Zero-point energy of OCP⁻ with the exact kinetic energy

In OCP⁻, let ρ₁ and ρ₂ be the vectors from the central C to O and P, in units of 1.2 and 1.617 Å, and θ the angle between them. Put uᵢ = 1/|ρᵢ|, zᵢ = 1 − uᵢ and d = cos θ + 1. With the commonest isotopes and the centre of mass removed, in cm⁻¹,

H = −0.7319∇₁² − 0.2082∇₂² − (0.9877∇₁ + 0.733∇₂)² + V₁ + V₂ + (0.7319u₁² + 0.2082u₂²)(33900d + 13900d²) + W,
V₁ = 448000z₁² − 327000z₁³ + 2000000z₁⁶,
V₂ = 424000z₂² − 609000z₂³ + 30000000z₂⁶,
W = 100000z₁z₂.

The potential was fitted to B3LYP/def2-TZVPPD gradients near equilibrium, except for the sixth powers, which were added to keep each Vᵢ above most of its quadratic term. The rounded numbers define H. Bound the lowest of its levels E₀ ≤ E₁ ≤ … with zero angular momentum. All claims are about this model, not about experiment.

Bounds, including any figure marked "at least", are rounded outwards (lower ones down, upper ones up), and the coefficients of inequalities in the safe direction. Gaps and percentages come from the printed bounds.

Three steps lead to a solvable operator below H. The term with the sum of gradients is the central C atom's kinetic energy, which is nonnegative and is dropped. By Sturm's theorem V₁ ≥ 363000z₁² and V₂ ≥ 345000z₂². And completing squares, 100000z₁z₂ ≥ −37000z₁² − 67600z₂².

At zero angular momentum ψ depends only on the lengths ρᵢ and on c = cos θ, and on ρ₁ρ₂ψ each −∇ᵢ² acts as −∂²/∂ρᵢ² + uᵢ²L², with L² = −∂_c(1 − c²)∂_c. What is left therefore separates, since both bonds see the same angular operator L² + 33900d + 13900d². Its lowest levels λ are at least 260.29 and 782.49, as found in Legendre polynomials with the potential among high degrees replaced by its minimum.

Each bond is then a Kratzer problem k(−∂²/∂ρ² + λu²) + Dz², with levels D(1 − g/n²) for g = D/k and n = v + ½ + √(g + λ + ¼), v = 0, 1, …. For C–O, k = 0.7319 and D = 363000 − 37000 = 326000, so g ≈ 445416 and the lowest has n − √g ≈ 0.695163 and an energy of at least 678.06. For C–P, k = 0.2082 and D = 345000 − 67600 = 277400, so g ≈ 1332370 and the lowest has n − √g ≈ 0.612852 and an energy of at least 294.32. Adding the two bonds' energies at the same λ, for quanta (v₁, v₂, angular), gives E₀ ≥ 972.38 from (0, 0, 0), E₁ ≥ 1451.64 from (0, 1, 0), E₂ ≥ 1461.33 from (0, 0, 1) and E₃ ≥ 1929.66 from (0, 2, 0) (200 ms).

That bound on E₀ is 847 under the best upper bound below, or 47% of E₀. In the best trial state below (uncertified), the central atom's kinetic energy accounts for 523 of it, the lowered stretching curves for 128 and the cross terms for 48; the other 148 is gained by relaxing the state.

Temple's inequality needs a bound on E₁ above E₀ ≈ 1819.8, and 1451.64 is below it. Call the separable operator H₀. The levels of H₀ + t(H − H₀) rise with t, so a lower bound at one t holds at all larger t, and for H. If at some t a level's Ritz value is under the known bound on the next, Lehmann's method bounds that level and all lower ones from below. Starting from the separable state (0, 3, 0), with 520 functions (20 s):

t | known | Ritz value of the level beneath, at this t | new bounds
0.16 | E₇ ≥ 2406.43 | 2347.5 | E₆ ≥ 2347.4, E₃ ≥ 2250
0.48 | E₃ ≥ 2250 | 2207.5 | E₂ ≥ 2207.4
0.54 | E₂ ≥ 2207.4 | 2177.8 | E₁ ≥ 2177.7

Now take ρ₁^513 exp(−512ρ₁) ρ₂^755.3 exp(−754ρ₂) (1 − cos θ)^128 times a polynomial in ρ₁, ρ₂ and cos θ. All integrals are rational multiples of its norm (2.8 s). The Ritz energy ε is an upper bound, and with E₁ ≥ 2177.7 and the variance σ², Temple's lower bound is ε − σ²/(2177.7 − ε), provided that the denominator is positive.

degree | functions | ε | σ² | Temple's bound | gap/E₀
0 | 1 | 1930 | 278400 | 806 | 62%
2 | 10 | 1830 | 41430 | 1710 | 6.6%
4 | 35 | 1821 | 5309 | 1805 | 0.88%
6 | 84 | 1819.9 | 646.4 | 1818.0 | 0.10%
8 | 165 | 1819.77 | 79.74 | 1819.53 | 0.013%
10 | 286 | 1819.754 | 9.890 | 1819.725 | 0.0016%

So 1819.725 ≤ E₀ ≤ 1819.754 for OCP⁻. The harmonic frequencies of this H are 1835.13, 816.59, 498.64 and 498.64, and half their sum, 1824.5, is too high by at least 4.7. The best state has ⟨z₁⟩ = 0.00342, ⟨z₂⟩ = 0.00245 and ⟨d⟩ = 0.0078, uncertified.

Gaps and ratios use the printed bounds unless stated. Intermediate decimals and uncertified values are each rounded from full precision, but the half sum and the gain from relaxing use the printed ones. The final lower bound is the row of degree 10.